Order of two Bloch levels at X in a tetragonal lattice with space group P4₃22

A particle in the infinite continuum has H = −∇² + V, with

V = 0.6 C₁ + 0.8 C₂ − 0.8 C₃
C₁ = cos x + cos y
C₂ = cos x cos y
C₃ = cos x sin y cos z + sin x cos y sin z

The coordinates are the phases bᵢ·r of the cell's reciprocal basis, so ∇² = ∂x² + ∂y² + 0.75∂z², with energies in units of ħ²b₁²/2m. Reciprocal vectors G = (h, j, l) have integer entries, and |G|² = h² + j² + 0.75l².

At Bloch vector k = (1/2, 0, 0), sector A is odd under (x, y, z) → (−x, −y, z + π) and (−x, y, −z). Sector B is even under (−x, −y, z + π) and (−x, y, −z). Bound their lowest levels, E_A and E_B, and Δ = E_B − E_A.

Bounds are rounded outwards (lower ones down, upper ones up). Percentages and bounds on Δ come from the printed numbers.

Term by term V ≥ −(0.6×2 + 0.8×1 + 0.8×2) = −3.6, and subdividing the cell proves V ≥ v = −1.43.

Sector A has symmetrized waves of kinetic energy 0.25, 1, 1.25, …, of which twelve are needed.

function | kinetic energy t | mean square
f₁ = sin(x/2) | 0.25 | 1/2
f₂ = sin(x/2) cos y | 1.25 | 1/4
f₃ = sin(x/2) sin y cos z | 2 | 1/8
f₄ = cos(x/2) cos y sin z | 2 | 1/8
f₅ = sin(3x/2) | 2.25 | 1/2
f₆ = sin(3x/2) cos y | 3.25 | 1/4
f₇ = sin(3x/2) sin y cos z | 4 | 1/8
f₈ = cos(3x/2) cos y sin z | 4 | 1/8
f₉ = sin(5x/2) | 6.25 | 1/2
f₁₀ = sin(5x/2) cos y | 7.25 | 1/4
f₁₁ = sin(5x/2) sin y cos z | 8 | 1/8
f₁₂ = cos(5x/2) cos y sin z | 8 | 1/8

C₁f₁ = −(1/2) f₁ + f₂ + (1/2) f₅
C₂f₁ = −(1/2) f₂ + (1/2) f₆
C₃f₁ = −(1/2) f₃ + (1/2) f₄ + (1/2) f₇ − (1/2) f₈
Vf₁ = −0.3 f₁ + 0.2 f₂ + 0.4 f₃ − 0.4 f₄ + 0.3 f₅ + 0.4 f₆ − 0.4 f₇ + 0.4 f₈
C₁f₅ = (1/2) f₁ + f₆ + (1/2) f₉
C₂f₅ = (1/2) f₂ + (1/2) f₁₀
C₃f₅ = (1/2) f₃ + (1/2) f₄ + (1/2) f₁₁ − (1/2) f₁₂
Vf₅ = 0.3 f₁ + 0.4 f₂ − 0.4 f₃ − 0.4 f₄ + 0.6 f₆ + 0.3 f₉ + 0.4 f₁₀ − 0.4 f₁₁ + 0.4 f₁₂

So f₁ has energy θ = 0.25 − 0.3 = −0.05, and squared couplings (after normalization) w₂ = 0.2²/2 = 0.02, w₃ = 0.4²/4 = 0.04, w₄ = 0.4²/4 = 0.04, w₅ = 0.3² = 0.09, w₆ = 0.4²/2 = 0.08, w₇ = 0.4²/4 = 0.04 and w₈ = 0.4²/4 = 0.04. Orthogonal to f₁ and f₅, H ≥ t + v ≥ 1 − 1.43 = −0.43. So E = −0.431 is a lower bound if the Schur complement of H − E on f₁ and f₅ is nonnegative. Each other function lowers that by at most the product of its couplings over t + v − E, which leaves 1/2 × [[a, b], [b, c]], with
a = 0.381 − 0.02/0.251 − 0.08/1.001 − 0.08/2.251 − 0.08/3.001 ≥ 0.1592
c = 2.681 − 0.08/0.251 − 0.08/1.001 − 0.18/2.251 − 0.09/5.251 − 0.08/6.251 − 0.08/7.001 ≥ 2.161
|b| = |0.3 − 0.04/0.251 − 0.12/2.251| ≤ 0.0874
As a > 0 and ac ≥ b², E_A ≥ −0.431. From above, f₁ + u f₅ has energy (−0.05 + 0.6 u + 2.25 u²)/(1 + u²), and u = −0.13 gives E_A ≤ −0.088.

Sector B starts at t = 0.25, 1, 1.25, …, of which 16 are needed.

function | t | mean square
g₁ = cos(x/2) | 0.25 | 1/2
g₂ = sin(x/2) sin z | 1 | 1/4
g₃ = cos(x/2) cos y | 1.25 | 1/4
g₄ = sin(x/2) cos y sin z | 2 | 1/8
g₅ = cos(x/2) sin y cos z | 2 | 1/8
g₆ = cos(3x/2) | 2.25 | 1/2
g₇ = sin(3x/2) sin z | 3 | 1/4
g₈ = cos(3x/2) cos y | 3.25 | 1/4
g₉ = sin(3x/2) cos y sin z | 4 | 1/8
g₁₀ = cos(3x/2) sin y cos z | 4 | 1/8
g₁₁ = cos(x/2) cos 2y | 4.25 | 1/4
g₁₂ = sin(x/2) cos 2y sin z | 5 | 1/8
g₁₃ = cos(x/2) sin 2y cos z | 5 | 1/8
g₁₄ = cos(3x/2) cos 2y | 6.25 | 1/4
g₁₅ = sin(3x/2) cos 2y sin z | 7 | 1/8
g₁₆ = cos(3x/2) sin 2y cos z | 7 | 1/8

C₁g₁ = (1/2) g₁ + g₃ + (1/2) g₆
C₂g₁ = (1/2) g₃ + (1/2) g₈
C₃g₁ = (1/2) g₄ + (1/2) g₅ + (1/2) g₉ + (1/2) g₁₀
Vg₁ = 0.3 g₁ + g₃ − 0.4 g₄ − 0.4 g₅ + 0.3 g₆ + 0.4 g₈ − 0.4 g₉ − 0.4 g₁₀
C₁g₃ = (1/2) g₁ + (1/2) g₃ + (1/2) g₈ + (1/2) g₁₁
C₂g₃ = (1/4) g₁ + (1/4) g₆ + (1/4) g₁₁ + (1/4) g₁₄
C₃g₃ = (1/4) g₂ + (1/4) g₇ + (1/4) g₁₂ + (1/4) g₁₃ + (1/4) g₁₅ + (1/4) g₁₆
Vg₃ = 0.5 g₁ − 0.2 g₂ + 0.3 g₃ + 0.2 g₆ − 0.2 g₇ + 0.3 g₈ + 0.5 g₁₁ − 0.2 g₁₂ − 0.2 g₁₃ + 0.2 g₁₄ − 0.2 g₁₅ − 0.2 g₁₆

Here θ = 0.25 + 0.3 = 0.55, and w₃ = 1²/2 = 0.5, w₄ = 0.4²/4 = 0.04, w₅ = 0.4²/4 = 0.04, w₆ = 0.3² = 0.09, w₈ = 0.4²/2 = 0.08, w₉ = 0.4²/4 = 0.04 and w₁₀ = 0.4²/4 = 0.04. Keeping g₁ and g₃, with E = −0.47 below 1 − 1.43:
a = 1.02 − 0.08/1.04 − 0.09/1.29 − 0.08/2.29 − 0.08/3.04 ≥ 0.812
c = 1.01 − 0.02/0.04 − 0.04/1.29 − 0.02/2.04 − 0.045/2.29 − 0.125/3.29 − 0.02/4.04 − 0.02/5.29 − 0.02/6.04 ≥ 0.399
|b| = |0.5 − 0.06/1.29 − 0.06/2.29| ≤ 0.428
As a > 0 and ac ≥ b², E_B ≥ −0.47. From above, g₁ + u g₃ has energy (0.55 + u + 0.775 u²)/(1 + 0.5 u²), and u = −0.73 gives E_B ≤ 0.19.

So far −0.382 ≤ Δ ≤ 0.621, which leaves the order open. Now let P project on a sector's n functions of least kinetic energy, listed above or not. Ritz's upper bound ignores the rest. Schur's lower bound keeps the couplings to them, but lowers V to −1.43 among them. Aronszajn's lowers W = V + 1.43 ≥ 0 to WP(PWP)⁻¹PW, and also bounds the second level, which Temple's inequality needs.

sector | n | Ritz (upper) | Schur | Aronszajn | Temple | (upper − best lower)/splitting | time
A | 1 | −0.05 | −0.44 | −0.44 | no bound | 149% | 4 ms
A | 3 | −0.07 | −0.32 | −0.26 | −0.80 | 73% | 4 ms
A | 7 | −0.142 | −0.204 | −0.197 | −0.334 | 21% | 5 ms
A | 16 | −0.1794 | −0.1825 | −0.1823 | −0.1990 | 1.1% | 5 ms
A | 37 | −0.18166 | −0.18178 | −0.18177 | −0.18290 | 0.042% | 8 ms
A | 85 | −0.18175708 | −0.18175786 | −0.18175785 | −0.18177200 | 0.00029% | 19 ms
B | 1 | 0.55 | −0.67 | −0.44 | no bound | 378% | 3 ms
B | 3 | 0.17 | −0.04 | −0.01 | −0.71 | 69% | 3 ms
B | 7 | 0.117 | 0.062 | 0.067 | −0.224 | 19% | 3 ms
B | 16 | 0.0841 | 0.0789 | 0.0791 | 0.0294 | 1.9% | 4 ms
B | 37 | 0.08019 | 0.08000 | 0.08000 | 0.07689 | 0.073% | 6 ms
B | 85 | 0.0800299 | 0.0800283 | 0.0800283 | 0.0799818 | 0.00061% | 14 ms

Hence 0.26178538 ≤ Δ ≤ 0.26178775, and A is lower. Among all the levels at this k (uncertified), E_A is band 1 and E_B is band 2.

First-order perturbation theory gives Δ = 0.6. Second order gives −0.05 − 0.02/1 − 0.08/1.75 − 0.09/2 − 0.08/3 − 0.08/3.75 ≈ −0.2087 for A, which is provably too low, by about 10% of |Δ|. For B it gives 0.55 − 0.5/1 − 0.08/1.75 − 0.09/2 − 0.08/3 − 0.08/3.75 ≈ −0.0887, which is provably too low, by about 64% of |Δ|.

Against E_B ≈ 0.0800, at n = 7 the Ritz value, 0.1170, is 0.0370 too high and the Schur bound, 0.0623, is 0.0177 too low. The omitted part of the state has mean kinetic energy 4.3 and mean potential −0.2 (uncertified), where the bound assumes −1.43. Giving every omitted function the least of their kinetic energies, 3.25, makes the Schur bound 0.0273, which multiplies its error by 3.0. Using the floor −3.6 instead makes the Schur bound −0.5215, which multiplies its error by 34.